Lehmann's bounds on two ¹E′ levels of Be₃¹⁰⁺ (equilateral triangle, R = 1.25 bohr)

Two electrons move in the continuum around fixed nuclei: Be(1), Be(2) and Be(3) form an equilateral triangle of side R, where R = 1.25. In atomic units Ĥ = h₁ + h₂ + 1/r₁₂, with h = −∇²/2 − 4/r_Be(1) − 4/r_Be(2) − 4/r_Be(3). Energies omit the nuclear repulsion, 3·16/1.25 = 38.4. The point group is D3h, with Be(1) at (0.72, 0, 0), Be(2) at (−0.36, 0.63, 0) and Be(3) at (−0.36, −0.63, 0). In the sector ¹E′ (transforming like x), the levels are E₀ ≤ E₁ ≤ …, with each multiplet counted once. Enclose the lowest few together.

Energy bounds are rounded outwards (lower ones and ρ down, upper ones up), and certified gaps are rounded up. The height above E₀ and its percentage come from the printed bounds.

The states of h below −3.41 are counted by the eigenvalues above 1 of its Birman–Schwinger kernel. Expanding that in 1950 Sturmians, with a bound on the rest, shows that eigenvalue number 29 is at most 0.973, so there are only 28: 6×a₁′ + 6×e′ + 3×a₂″ + 3×e″ + a₂′. Gaussian orbitals |i⟩ approximate those, and 3×a₁′ + a₂′ + 3×e′ + e″ more allow for correlation. Bounds on their residuals prove h ≥ Σ eᵢ|i⟩⟨i| − 3.41(1 − P), where P projects on all 40. These are the main ones used below, with their radius about the centre of charge and their e:

orbital | √⟨r²⟩ | e
1a₁′ | 0.741 | −15.279
1e′ | 0.814 | −14.068
2a₁′ | 0.882 | −8.184
2e′ | 1.1 | −7.710
3a₁′ | 1.4 | −6.799
3e′ | 1.6 | −5.953

Without repulsion a configuration has its bare energy, the sum of its e. A state with an electron outside P is only known to lie above −15.279 − 3.41 = −18.689, a ceiling on every bound from these orbitals. Bazley's projection restores part of the repulsion: by Cauchy–Schwarz, 1/r₁₂ is at least the operator that is (Q r₁₂ Q)⁻¹ on a set Q of configurations and 0 elsewhere, so that replacement lowers every level.

Alone in Q, a configuration is lifted by 1/⟨r₁₂⟩, which is less than its true ⟨1/r₁₂⟩, while the others stay at their bare energies. The lowest few are:

sector | configuration | bare | ⟨r₁₂⟩ | bare + 1/⟨r₁₂⟩ | ⟨1/r₁₂⟩
¹E′ | 1a₁′ 1e′ | −15.279 − 14.068 = −29.347 | 0.7691 | −28.05 | 1.94
¹E′ | (1e′)² | −14.068 − 14.068 = −28.136 | 1.046 | −27.18 | 1.43
¹E′ | 1a₁′ 2e′ | −15.279 − 7.710 = −22.989 | 1.186 | −22.15 | 1.13
¹E′ | 1e′ 2a₁′ | −14.068 − 8.184 = −22.252 | 1.037 | −21.29 | 1.35
¹E′ | 1e′ 2e′ | −14.068 − 7.710 = −21.778 | 1.240 | −20.97 | 1.07
¹E′ | 1a₁′ 3e′ | −15.279 − 5.953 = −21.232 | 1.626 | −20.62 | 0.815
¹E′ | 1e′ 3a₁′ | −14.068 − 6.799 = −20.867 | 1.503 | −20.20 | 0.854

That projection supplies a ρ ≤ Eₙ. Take the lowest n Ritz functions ψ of K correlated Gaussians, with upper bounds λ and residuals r = (Ĥ − λ)ψ. If their matrix of (Ĥ − x)(Ĥ − ρ) has k negative eigenvalues, then at least k levels lie between x and ρ, so Eₙ₋ₖ > x. That is Lehmann's bound. Even with half its kinetic energy, h is certified to stay above −27. So with T the electrons' kinetic energy and any s > 0, Ĥ + c ≥ (T + s)/2 for c = 54 + s/2. Dividing the product by Ĥ + c gives a weighted bound, in which (ρ + c)μ takes the place of ‖r‖² when x is near λ, for a certified μ ≥ 2⟨r|(T + s)⁻¹|r⟩. For comparison, "one by one" estimates the gap from applying that to single functions from the top down, each taking as its ρ the better of the result for the level above and Bazley's bound on it.

¹E′ has 9·9 (a₁′⊗e′) + 9·10/2 (e′⊗e′) + 9·2 (e′⊗a₂′) + 3·4 (a₂″⊗e″) + 4·5/2 (e″⊗e″) = 166 configurations. With Q made from the lowest orbitals:

orbitals | size of Q | E₀ ≥ | E₁ ≥ | E₂ ≥
3 | 2 | −28.062 | −26.793 | −22.989
5 | 3 | −28.062 | −26.753 | −22.989
8 | 9 | −28.044 | −26.712 | −22.109
13 | 20 | −28.026 | −26.679 | −22.100
19 | 37 | −28.023 | −26.667 | −22.074
28 | 78 | −28.015 | −26.654 | −22.064
33 | 113 | −28.006 | −26.615 | −22.046
40 | 166 | −27.976 | −26.517 | −22.021

Take n = 2, ρ = −22.021, s = 10 and c = 59. In brackets is each Ritz value's gap to its weighted lower bound, with both rounded outwards:

K | λ₀ | λ₁ | seconds
8 | −27.870 (0.904) | −26.183 (1.703) | 0.5
16 | −27.904 (0.267) | −26.299 (0.358) | 1.1
32 | −27.923 (0.040) | −26.318 (0.075) | 3.0
64 | −27.9254 (0.0051) | −26.3214 (0.0092) | 11
128 | −27.92576 (0.00063) | −26.3218 (0.0012) | 40
256 | −27.925795 (0.000077) | −26.32192 (0.00016) | 170

At K = 256, the certified gaps compare with the estimates from the matrix's diagonal alone:

level | ‖r‖²/(ρ − λ) | unweighted gap | μ(ρ + c)/(ρ − λ) | weighted gap | one by one
E₀ | 1.41/5.904795 ≈ 0.24 | 0.25 | 1.22×10⁻⁵·36.979/5.904795 ≈ 7.6×10⁻⁵ | 0.000077 | 0.00025
E₁ | 1.35/4.30092 ≈ 0.31 | 0.32 | 1.75×10⁻⁵·36.979/4.30092 ≈ 0.00015 | 0.00016 | 0.00015

level | leading configurations (uncertified) | best enclosure | height above E₀
E₀ | 1a₁′ 1e′ 72%, (1e′)² 27% | [−27.925872, −27.925795] | —
E₁ | (1e′)² 71%, 1a₁′ 1e′ 27% | [−26.32208, −26.32192] | [1.603715, 1.603952] (±0.0074%)